An image state outside a metal in a pressing field

The image charge is 1, and its plane lies β = 0.5 behind the wall, so v = 0.25/(z + 0.5). In atomic units H = −½ d²/dz² + V on the continuum z > 0, with a hard wall at 0 and V = −v + 0.0005z. Enclose E, the second level.

Bounds are rounded outwards (lower ones down, upper ones up), and coefficients so as to lower each tangent and raise the parabola. Gaps and percentages come from the printed numbers.

Near 0, v ≈ 0.5 − z, and far out v ≈ 0.25/z − 0.125/z². Since V ≥ −0.25/z, the Coulomb level with one node, n = 2, gives E ≥ −0.25²/(2·2²) = −1/128. V is convex in 1/z, so it lies above its tangent at z = 13, 0.01231 − 0.3164/z. Hence E ≥ 0.01231 − 0.3164²/(2·2²) ≥ −0.00021. V is concave in z², so it lies below the parabola −0.01009 + 0.00002072z² that touches at z = 23. Its frequency is ω = √0.00004144, so E ≤ −0.01009 + 3.5ω ≤ 0.01245.

Some values, each from the unrounded v:
z | z·v | V | tangent | parabola
0.6 | 0.136 | −0.227 | −0.515 | −0.0101
2 | 0.200 | −0.0990 | −0.146 | −0.0100
5 | 0.227 | −0.0430 | −0.0510 | −0.00957
10 | 0.238 | −0.0188 | −0.0193 | −0.00802
20 | 0.244 | −0.00220 | −0.00351 | −0.00180
30 | 0.246 | 0.00680 | 0.00176 | 0.00856
50 | 0.248 | 0.0200 | 0.00598 | 0.0417
100 | 0.249 | 0.0475 | 0.00915 | 0.197

Temple's E ≥ ⟨H⟩ − variance/(ρ − ⟨H⟩) needs a floor ρ under all but two levels. The tangent at z = 20, with n = 3, gives 0.0197 − 0.438²/(2·3²) ≥ 0.00904. Counting nodes in a staircase below V gives ρ = 0.0152.

Lehmann's and Ritz's bounds from z (1 + αz)exp(−αz), with a geometric sequence of α chosen afresh in each row. The moments (uncertified) are Ritz's, and the variance is that of the mixture with the highest Temple bound. Gaps are relative to the last ⟨v⟩.
functions | first α | ratio | ⟨z⟩ | ⟨v⟩ | variance | lower | upper | gap/⟨v⟩ | seconds, given the α
2 | 0.17 | 1.3 | 20.3 | 0.0171 | 1.6e-5 | 0.0029 | 0.0046 | 0.092 | 0.02
3 | 0.15 | 1.5 | 20.2 | 0.0181 | 1.3e-5 | 0.0032 | 0.0046 | 0.076 | 0.02
4 | 0.2 | 1.3 | 19.2 | 0.0185 | 2.5e-6 | 0.00413 | 0.00436 | 0.012 | 0.02
6 | 0.2 | 1.3 | 19.2 | 0.0185 | 5.0e-7 | 0.004321 | 0.004352 | 0.0017 | 0.03
9 | 0.2 | 1.3 | 19.2 | 0.0185 | 1.5e-7 | 0.0043451 | 0.0043503 | 2.8e-4 | 0.04
13 | 0.2 | 1.2 | 19.1 | 0.0185 | 1.3e-9 | 0.004346928 | 0.004347029 | 5.5e-6 | 0.06
18 | 0.1 | 1.2 | 19.1 | 0.0185 | 8.2e-11 | 0.0043470095 | 0.0043470171 | 4.1e-7 | 0.07

So 0.0043470095 ≤ E ≤ 0.0043470171. Half of the variance comes from z < 0.95 with two functions, and from z < 0.58 with 18. Relative to ⟨v⟩, the earlier lower bounds fall short of the best upper one by 66% (Coulomb) and 25% (tangent).

Varying β:
β | tangent | parabola | lower | upper
0.175 | −0.0007 | 0.01229 | 0.003145 | 0.003150
0.35 | −0.00043 | 0.01238 | 0.003851 | 0.003852
0.5 | −0.00021 | 0.01245 | 0.004347 | 0.004348
0.7 | 0.00007 | 0.01253 | 0.004908 | 0.004909
1.4 | 0.00092 | 0.01282 | 0.006372 | 0.006373